Ground state of 14 particles with the Riesz repulsion 1/r² in a 2D Mexican-hat trap

14 identical classical particles move in 2 dimensions, each with the energy U = ρ⁴/4 − ρ²/2 at distance ρ from the centre. Each of the 91 pairs adds v = 1/r², with r the straight-line distance. Enclose the lowest energy E₀ over all configurations.

Bounds, including the cost of any other n, are rounded outwards (lower ones down, upper ones up). Gaps come from the printed bounds, and shares of the gap are rounded so that they add up.

The tangent in r² at r = 2.19 gives v ≥ 0.417 − 0.043474r² (rounded outwards). As Σ_pairs r² ≤ 14 Σρ², each particle is left with U − 0.608636ρ² ≥ −1.2291, and E₀ ≥ 20.7. A regular 14-gon at ρ = 1.71 has the distances 0.761, 1.484, 2.132, 2.674, 3.081, 3.334, 3.42. Unrounded, they give v = 1.7267, 0.45415, 0.21993, 0.13987, 0.10532, 0.089950, 0.085496, with U = 0.67554, so E₀ ≤ 48.36.

The best of 600 numerical descents (2 mirror lines), with its particles grouped by ρ, and with distances and energies from the unrounded positions:
particles | ρ | azimuths φ (°) | nearest r | ΣU | Σv within
4 | 0.82 to 0.83 | 54 144 234 324 | 1 to 1.04 | −0.8978 | 3.6739
10 | 1.72 to 1.82 | 0 35 73 108 144 180 215 253 288 324 | 1 to 1.06 | 8.9020 | 13.1706
Pairs between rows add 16.1794. The total, verified and rounded up, gives E₀ ≤ 41.029.

Let K(x, x′) = Σ_m K_m(ρ, ρ′) cos m(φ − φ′). If each K_m is a positive semidefinite form in a few functions of ρ, then Σ_ij K, with i = j included, is a sum of squares. Subtracting it and sharing the one-body terms among the pairs gives E₀ ≥ 91 min [v − 2K(x, x′) + W(x) + W(x′)] with W = [U − K(x, x)]/13. With functions adapted to the trial configuration above, a semidefinite program picks K at sampled positions, and the minimum is then bounded rigorously on small cells, and far out by the growth of U. Its dual, the relaxed optimum, is a pair distribution that no configuration need have. The table gives its (uncertified) particle count and mean ρ in zones cut midway between the rows above. Gaps are relative to 14a|v′(a)| = 25.9, with a = 1.04 the median nearest distance.
functions for m = 0, 1, … | relaxed optimum | lower bound | gap | seconds
3 1 1 1 | 0.57 at 0.73, 13.43 at 1.53 | 32.00 | 35% | 4.7
4 2 2 1 1 1 | 2.48 at 0.85, 11.52 at 1.65 | 37.16 | 15% | 5.2
5 3 3 2 2 2 1 1 1 | 2.92 at 0.73, 11.08 at 1.72 | 40.213 | 3.2% | 7.0
7 5 5 4 4 3 3 2 2 1 1 1 | 3.64 at 0.79, 10.36 at 1.76 | 40.952 | 0.30% | 9.9
8 7 6 6 6 5 5 4 4 3 3 3 2 2 2 1 1 1 | 3.68 at 0.79, 10.32 at 1.76 | 40.983 | 0.18% | 16

A harmonic costs nothing on a thin ring where its own sum vanishes. On the trial's largest row, the unrounded angles give Σ_ij cos m(φ − φ′) = 0, 0.001, 0, 0.06, 0, 0.13, 0, 0.01, 0, 99.25, 0, 0.05, 0, 0.71 for m = 1 to 14. Of the best kernel's gap of 0.046 (with shares from unrounded values), 31% is the trial's Σ_ij K, led by m = 0 (20%) and m = 6 (3%). Passing from sampled positions to whole cells loses 35%, and the rest is pairs above the minimum.

The number n of particles with ρ < 1.25 is 4 in the trial and 3.68 in the best kernel's relaxed optimum. Once n is fixed, pairs with two, one or no particles there can have separate minima. For n = 4 a new kernel gives 6 × 0.489886 + 40 × 0.453231 + 45 × 0.442946 ≥ 41.001. One more kernel is made for n = 0 to 3 together and one for n = 5 to 14 together (61 s in all), and each n takes the best bound from any kernel, the earlier ones included:
n | E, at least
0 to 1 | 41.806
2 | 41.485
3 | 41.109
4 | 41.001
5 | 41.373
6 | 41.794
7 to 14 | 42.202
Every ground state thus has n = 4, and any other n costs at least 0.08 more. In all, 41.001 ≤ E₀ ≤ 41.029, a gap of 0.11% against the tangent's 78%.